Bounds on the magnetization of the Hubbard model on the trimerized chain at n = 1

Spin-½ electrons move on an infinite one-dimensional lattice with sites A, B and C in each cell. Each cell's bonds, with the far end's cell offset in brackets, are of two types:
  α (in trimers): A–B, B–C, with t = 1
  β (between trimers): C–A(1), with t = 0.8
Each site has two bonds.

  H = −Σ_bonds t T_ij + Σ_sites (U/2) q_i²,

with T_ij = Σ_σ (c†_iσ c_jσ + h.c.) and q_i = n_i − 1. Here U = 2. There is n = 1 electron per site. Let m be twice the total Sᶻ per site, and e(m) the lowest energy per site at that m. How large can m be in a ground state, with and without a field term −b m?

Bounds are rounded outwards (lower ones down, upper ones up), the lines' intercepts down and trial values Φ up; a tiny safety margin can shift even round values. Percentages come from the printed numbers, and the percentage of saturation is rounded up.

Lower bounds come from Anderson's argument. In a symmetry-averaged state equivalent terms have equal means, so one cell of H − 2bSᶻ has the same mean as any cluster operator h with the same total coefficient for each type of term. That mean is at least the lowest level of h over all particle numbers. The equivalent sites are A ~ C. The coefficients are optimized on the sites B0 C0 A1 B1, and then on B0 C0 A1 B1 C1 A2 B2, there with T_ij and S_i·S_j allowed on further pairs (S_i the spin at i), in 2 s a point. Sites are named by position, so B1 is site B of cell 1. Upper bounds are from matrix-product states of bond dimension up to 56. The gap between the two is given relative to the energy 0.7688 that the lowest trial state gains over uncorrelated sites, filled at random so as to minimize just the on-site terms. These have energy 0.

At m = 1/9, with sites numbered from 1 as listed, the coefficients on four sites, at b = 0.87, round to
  h = −2(T_12 + T_34)/2 − 0.8 T_23 + 2(q_2² + q_3²)/2 + (q_1² + q_4²)/2 − 3.48(Sᶻ_2 + Sᶻ_3)/2 − 1.74(Sᶻ_1 + Sᶻ_4)/2.
With 0, 1, 2, … electrons the lowest levels are about 3.00, −0.13, −2.13, −2.92, −3.171, −2.92, −2.13, −0.13, 3.00. The proved minimum gives e ≥ [−3.1715 + 0.87 × 1/3]/3 = −0.9605. A separate certificate, not shown, has less rounded coefficients, and its own minimum over all particle numbers gives −0.9602.

At m = 7/9, the coefficients on four sites, at b = 1.246, round to
  h = −2(T_12 + T_34)/2 − 0.8 T_23 + 2(q_2² + q_3²)/2 + (q_1² + q_4²)/2 − 4.984(Sᶻ_2 + Sᶻ_3)/2 − 2.492(Sᶻ_1 + Sᶻ_4)/2.
The levels are about 3.00, −0.47, −2.77, −3.47, −3.738, −3.47, −2.77, −0.47, 3.00. The proved minimum gives e ≥ [−3.7381 + 1.246 × 7/3]/3 ≥ −0.2770. Keeping more decimals of the minimum gives −0.2769.

The table's other lower bounds, including all those on 7 sites, come from separate certificates that are not shown. Unless stated otherwise, what follows uses the better lower bound in each row. Full polarization is m = 1. Each certificate holds at every m, as a line of slope b below e(m).
m | lower bound, 4 sites | lower bound, 7 sites | upper bound | gap | the better bound's line
0 | −1.0128 | −0.8004 | −0.7688 | 4.1% | −0.8004
1/9 | −0.9602 | −0.7918 | −0.7564 | 4.6% | −0.811 + 0.172m
1/3 | −0.7671 | −0.6886 | −0.6726 | 2.1% | −0.9206 + 0.696m
5/9 | −0.5538 | −0.4940 | −0.4779 | 2.1% | −1.064 + 1.026m
2/3 | −0.4154 | −0.3782 | −0.3665 | 1.5% | −1.0822 + 1.056m
7/9 | −0.2769 | −0.2551 | −0.2477 | 0.96% | −1.1473 + 1.147m
The fully polarized state is a single product state, with e(1) = 0 exactly.

Without a field, no line may lie above a trial energy at the ground state's m. Here the state with m = 0 reaches −0.7688, so m ≤ (−0.7688 + 0.9206)/0.696 ≤ 0.22. That is 22% of saturation at most. The lattice is bipartite with equal sublattices and half filled, so by Lieb's theorem finite periodic samples of even length have singlet ground states. By convexity and spin reversal e(0) is the minimum, so full polarization costs at least 0.0000 + 0.7688 = 0.7688 and at most 0.0000 + 0.8004 = 0.8004 per site. To beat the state with m = 7/9, saturation needs b ≥ (0.0000 + 0.2477)/(2/9) ≥ 1.114.

In a field, m minimizes e − bm. A line a + sm and a trial value Φ of e − bm then require a + (s − b)m ≤ Φ.
  At b = 0.2 the state with m = 1/9 reaches −0.7786, so m ≤ (−0.7786 + 0.9206)/(0.696 − 0.2) ≤ 0.29.
  At b = 0.5 the state with m = 1/3 reaches −0.8392, so m ≥ (−0.8392 + 0.8110)/(0.172 − 0.5) ≥ 0.08 and m ≤ (−0.8392 + 0.9206)/(0.696 − 0.5) ≤ 0.42.
  At b = 0.7 the state with m = 1/3 reaches −0.9059, so m ≥ (−0.9059 + 0.8110)/(0.172 − 0.7) ≥ 0.17 and m ≤ (−0.9059 + 1.0640)/(1.026 − 0.7) ≤ 0.49.
  At b = 0.9 the state with m = 5/9 reaches −0.9779, so m ≥ (−0.9779 + 0.9206)/(0.696 − 0.9) ≥ 0.28 and m ≤ (−0.9779 + 1.0822)/(1.056 − 0.9) ≤ 0.67.

Convexity also brackets the field that holds a given m between chords (lower limits under 0.01 are left out):
  m = 1/9: b ≤ (−0.6726 + 0.7918)/(2/9) ≤ 0.54
  m = 1/3: b ≥ (−0.6886 + 0.7564)/(2/9) ≥ 0.30 and b ≤ (−0.4779 + 0.6886)/(2/9) ≤ 0.95
  m = 5/9: b ≥ (−0.4940 + 0.6726)/(2/9) ≥ 0.80 and b ≤ (−0.2477 + 0.4940)/(2/9) ≤ 1.11
  m = 2/3: b ≥ (−0.3782 + 0.4779)/(1/9) ≥ 0.89 and b ≤ (0.0000 + 0.3782)/(1/3) ≤ 1.14
  m = 7/9: b ≥ (−0.2551 + 0.4779)/(2/9) ≥ 1.00 and b ≤ (0.0000 + 0.2551)/(2/9) ≤ 1.15